The transverse-field Ising model on a pair of 5-rings joined by one bond, at Γ = 2

With Pauli matrices on 10 sites, H = C − Γ Σ Xᵢ and C = Σ J ZᵢZⱼ over 11 bonds:
J = −1 on 1–2, 1–5, 1–6, 2–3, 3–4, 4–5, 6–7, 6–10, 7–8, 8–9, 9–10
Bound the lowest energy E₀.

Bounds are rounded outwards (lower ones down, upper ones up), and the values g(b) are rounded down before they are summed. Errors come from the printed bounds.

C is least, −11, in 2 configurations, such as all up. So −11 − 10×2 = −31 ≤ E₀ ≤ −20, the energy with every X = 1. Give each site half of its bonds' energy, of size at most ½Σ|J|. Xᵢ anticommutes with that, so E₀ ≥ −8×√(2² + 1²) − 2×√(2² + 1.5²) ≥ −22.889.

No off-diagonal element is positive, so E₀ ≥ min Hψ/ψ over configurations, for any ψ > 0 (Barta). Take ψ = r^(C/2) with r = 0.78. If flipping site i raises C by 2bᵢ, then Hψ/ψ = Σ g(bᵢ) with g(b) = −b/2 − 2×0.78ᵇ, which is at least −2.45 at b = 3, −2.217 at 2, −2.06 at 1, −2 at 0, −2.065 at −1, −2.288 at −2, −2.715 at −3. The worst configuration at each value of C:
C | configurations | down spins of the worst | Hψ/ψ
−11 | 2 | {} | 2g(3) + 8g(2) ≥ −22.636
−9 | 2 | {1…5} | 8g(2) + 2g(1) ≥ −21.856
−7 | 40 | {3} | 2g(3) + 5g(2) + 2g(0) + g(−2) ≥ −22.273
−5 | 40 | {1} | 6g(2) + g(1) + 2g(0) + g(−3) ≥ −22.077
−3 | 220 | {2,4} | g(3) + 4g(2) + g(1) + g(0) + 3g(−2) ≥ −22.242
−1 | 220 | {2…6} | 4g(2) + 4g(0) + 2g(−3) ≥ −22.298
1 | 200 | {2,4,8} | g(3) + g(2) + g(1) + 3g(0) + 4g(−2) ≥ −21.879
3 | 200 | {2,5,6} | 2g(2) + 4g(0) + 2g(−2) + 2g(−3) ≥ −22.44
5 | 50 | {2,4,7,9} | 2g(1) + 2g(0) + 6g(−2) ≥ −21.848
7 | 50 | {2,5,6,8} | 4g(0) + 4g(−2) + 2g(−3) ≥ −22.582
So Barta's bound is E₀ ≥ −22.636.

The eigenvector certifies −21.44536 ≤ E₀ ≤ −21.44535. It has mean X ≈ 0.92, and weight ≈ 0.037 on the 2 minima of C. Optimized Barta and Rayleigh bounds, with sizes counted after symmetry, and errors from that upper end relative to the 1.44535 that it gains below −20:
  log ψ ∝ C (1 parameter): −22.615 (81%) and −21.400 (3.1%)
  a weight per bond (4 parameters): −22.486 (72%) and −21.400 (3.1%)
  + ZᵢZⱼ at distance 2 (8 parameters): −21.672 (16%) and −21.4430 (0.16%)
  + all ZᵢZⱼ (12 parameters): −21.564 (8.2%) and −21.44494 (0.028%)
  + any function of each bᵢ (13 parameters): −21.524 (5.4%) and −21.44512 (0.016%)
Minimizing ⟨H⟩ subject only to ⟨O†O⟩ ≥ 0 needs no enumeration. It gives −21.523 (5.4%; 39 moments) with O spanned by 1 and single Paulis, −21.523 (5.4%; 69 moments) with bond ZZ too and −21.4482 (0.20%; 324 moments, 0.2 s) with all bond strings.

The two simple lower bounds at other fields, each retuned:
Γ | anticommutation ≥ | r | Barta ≥ | E₀ ≤
0.25 | −11.29 | 0.38 | −11.32 | −11.14
1 | −14.92 | 0.635 | −14.74 | −13.48
3 | −32.01 | 0.845 | −31.76 | −30.93
10 | −100.63 | 0.9508 | −100.52 | −100.27